Bound states of a waveguide link with two leads

· · · · · ↑ · · ·
· · · · A B · · ·
· · · · C · · · ·
· D · E F · G · ·
H I J K L M N O P
Q · · · · R · S ·
· · · · T U · V ·
· · · · ↓ · · · ·

A to V are unit squares. Each arrow continues its row or column to infinity. With hard walls, bound the eigenvalues λₙ of −∇² below the continuum.

Bounds are rounded outwards (lower ones down, upper ones up). Gaps and binding energies come from the printed numbers.

The leads are 1 wide, so the continuum's edge is π² = 9.869604. Hersch's method gives each shared border its own number p, and adds p∫ψ² over that border to the energy on one side and −p∫ψ² on the other, which changes nothing in total. Each piece then separates into intervals with these Robin coefficients at their ends (∞ at walls), and λ₁ is at least the lowest piece's level. The table gives each interval's two coefficients and its ground state, with rounded constants and coordinates measured within the piece, and adds up the exact levels, each rounded down.

piece | x ends: ground state | y ends: ground state | level ≥
A | (∞, 1.5): sin(2.17x) | (−1.2, ∞): sinh(0.790(1−y)) | 4.72 − 0.63 = 4.09
B | (−1.5, ∞): sinh(1.29(1−x)) | (∞, 2.44): sin(2.37y) | −1.66 + 5.61 = 3.95
C | (∞, ∞): sin(πx) | (−2.4, 1.2): cosh(2.41(1−y) + 0.55) | 9.86 − 5.83 = 4.03
D | (∞, ∞): sin(πx) | (−2.4, ∞): sinh(2.36(1−y)) | 9.86 − 5.56 = 4.30
E | (∞, −0.3): sin(1.35x) | (−0.2, ∞): sin(1.43(1−y)) | 1.82 + 2.05 = 3.87
F | (0.3, ∞): sin(1.74(1−x)) | (−0.2, 2.4): sin(0.982(1−y) + 0.39) | 3.03 + 0.96 = 3.99
G | (∞, ∞): sin(πx) | (−2.4, ∞): sinh(2.36(1−y)) | 9.86 − 5.56 = 4.30
H | (∞, −1.5): sinh(1.29x) | (2.4, ∞): sin(2.36(1−y)) | −1.66 + 5.58 = 3.92
I | (1.5, −1.3): sinh(1.28x + 1.3) | (∞, 2.4): sin(2.36y) | −1.66 + 5.58 = 3.92
J | (1.3, −2.4): cosh(2.41x + 0.60) | (∞, ∞): sin(πy) | −5.82 + 9.86 = 4.04
K | (2.4, −0.1): sin(1.06x + 0.42) | (∞, 0.2): sin(1.69y) | 1.12 + 2.85 = 3.97
L | (0.1, 1.3): cos(1.01x − 0.099) | (∞, 0.2): sin(1.69y) | 1.01 + 2.85 = 3.86
M | (−1.3, 1.3): exp(−1.3x) | (2.4, ∞): sin(2.36(1−y)) | −1.69 + 5.58 = 3.89
N | (−1.3, 1.3): exp(−1.3x) | (∞, 2.4): sin(2.36y) | −1.69 + 5.58 = 3.89
O | (−1.3, 2.4): sinh(1.23(1−x) + 0.57) | (2.4, ∞): sin(2.36(1−y)) | −1.52 + 5.58 = 4.06
P | (−2.4, ∞): sinh(2.36(1−x)) | (∞, ∞): sin(πy) | −5.56 + 9.86 = 4.30
Q | (∞, ∞): sin(πx) | (∞, −2.4): sinh(2.36y) | 9.86 − 5.56 = 4.30
R | (∞, ∞): sin(πx) | (1.2, −2.4): cosh(2.41y + 0.55) | 9.86 − 5.83 = 4.03
S | (∞, ∞): sin(πx) | (2.4, −2.4): exp(2.4y) | 9.86 − 5.76 = 4.10
T | (∞, −1.5): sinh(1.29x) | (2.44, ∞): sin(2.37(1−y)) | −1.66 + 5.61 = 3.95
U | (1.5, ∞): sin(2.17(1−x)) | (∞, −1.2): sinh(0.790y) | 4.72 − 0.63 = 4.09
V | (∞, ∞): sin(πx) | (∞, −2.4): sinh(2.36y) | 9.86 − 5.56 = 4.30

The leads at B and T, with p = −2.44, have π² − 2.44² ≥ 3.91. So λ₁ ≥ 3.86.

Cutting off a lead 1.5 widths down with a Robin wall of coefficient κ leaves a tail that costs at least its threshold minus κ². So λₙ is at least the smaller of that and the cut region's n-th level, which finite elements bound by Lehmann–Goerisch. The same functions, with tails that decay at the rate κ, give upper bounds. Binding is the edge minus the upper bound.

n | κ | lower | upper | binding/edge | gap/binding
1 | 2.36 | 4.29451 | 4.29454 | 56.5% | 0.00054%
2 | 1.704 | 6.96438 | 6.96495 | 29.4% | 0.020%
3 | 1.466 | 7.71684 | 7.71706 | 21.8% | 0.010%
4 | 1.343 | 8.06374 | 8.06403 | 18.3% | 0.016%
5 | 1.174 | 8.48950 | 8.48996 | 14.0% | 0.033%
6 | 1.109 | 8.63874 | 8.63937 | 12.5% | 0.051%
7 | 0.6994 | 9.37997 | 9.38022 | 4.96% | 0.051%
8 | 0.02157 | 9.86891 | 9.86910 | 0.0051% | 38%

Neumann cuts at the arrows' tails leave level 9 at or above 10.75, so exactly eight levels lie below the edge. The maps give the trial probabilities in percent (uncertified), with the sign of ψ, or ± where both signs matter.

n = 1, with under 1% in the leads:
 ·  ·  ·  · <1 <1  ·  ·  ·
 ·  ·  ·  ·  1  ·  ·  ·  ·
 · <1  · 21 26  · <1  ·  ·
<1 <1  1 24 26  1 <1 <1 <1
<1  ·  ·  ·  · <1  · <1  ·
 ·  ·  ·  · <1 <1  · <1  ·

n = 2, with under 1% in the leads:
  ·   ·   ·   ·  <1  <1   ·   ·   ·
  ·   ·   ·   ·  <1   ·   ·   ·   ·
  ·  <1   ·  −1  <1   ·  +6   ·   ·
 <1  <1  <1  −1  +2 +23 +36 +20  +2
 <1   ·   ·   ·   ·  +5   ·  +4   ·
  ·   ·   ·   ·  <1  <1   ·  <1   ·

n = 3, with under 1% in the leads:
  ·   ·   ·   ·  <1  <1   ·   ·   ·
  ·   ·   ·   ·  <1   ·   ·   ·   ·
  · +11   ·  <1  <1   ·  <1   ·   ·
+20 +56  +9  +1  <1  <1  <1  <1  <1
 +3   ·   ·   ·   ·  <1   ·  <1   ·
  ·   ·   ·   ·  <1  <1   ·  <1   ·

n = 4, with 1% in the leads:
  ·   ·   ·   ·  <1  <1   ·   ·   ·
  ·   ·   ·   ·  <1   ·   ·   ·   ·
  ·  <1   ·  +2  <1   ·  <1   ·   ·
 <1  −1  <1  +2  −6 −23  ±4 +28  +4
 <1   ·   ·   ·   · −11   ·  +8   ·
  ·   ·   ·   ·  −4  −6   ·  <1   ·

n = 5, with 12% in the leads:
  ·   ·   ·   · +36 +35   ·   ·   ·
  ·   ·   ·   · +13   ·   ·   ·   ·
  ·  <1   ·  <1  +2   ·  <1   ·   ·
 <1  <1  <1  −2  <1  <1  <1  <1  <1
 <1   ·   ·   ·   ·  <1   ·  <1   ·
  ·   ·   ·   ·  <1  <1   ·  <1   ·

n = 6, with 13% in the leads:
  ·   ·   ·   ·  <1  <1   ·   ·   ·
  ·   ·   ·   ·  <1   ·   ·   ·   ·
  ·  <1   ·  <1  <1   ·  <1   ·   ·
 <1  <1  <1  +1  −2  −5  −1  +4  +1
 <1   ·   ·   ·   ·  +5   ·  +1   ·
  ·   ·   ·   · +36 +31   ·  <1   ·

n = 7, with 4% in the leads:
  ·   ·   ·   ·  +1  +4   ·   ·   ·
  ·   ·   ·   ·  −6   ·   ·   ·   ·
  ·  <1   ·  ±4 −25   ·  +1   ·   ·
 −3  ±1 +10 +31  ±3  ±1  +2  −2  <1
 −1   ·   ·   ·   ·  <1   ·  −1   ·
  ·   ·   ·   ·  <1  <1   ·  <1   ·

n = 8, with 41% in the leads:
  ·   ·   ·   ·  <1  −1   ·   ·   ·
  ·   ·   ·   ·  +2   ·   ·   ·   ·
  ·  <1   ·  +3  +4   ·  +6   ·   ·
 <1  <1  <1  ±1  −8  ±4 +14  −7  −2
 <1   ·   ·   ·   ·  −1   ·  −5   ·
  ·   ·   ·   ·  <1  <1   ·  −1   ·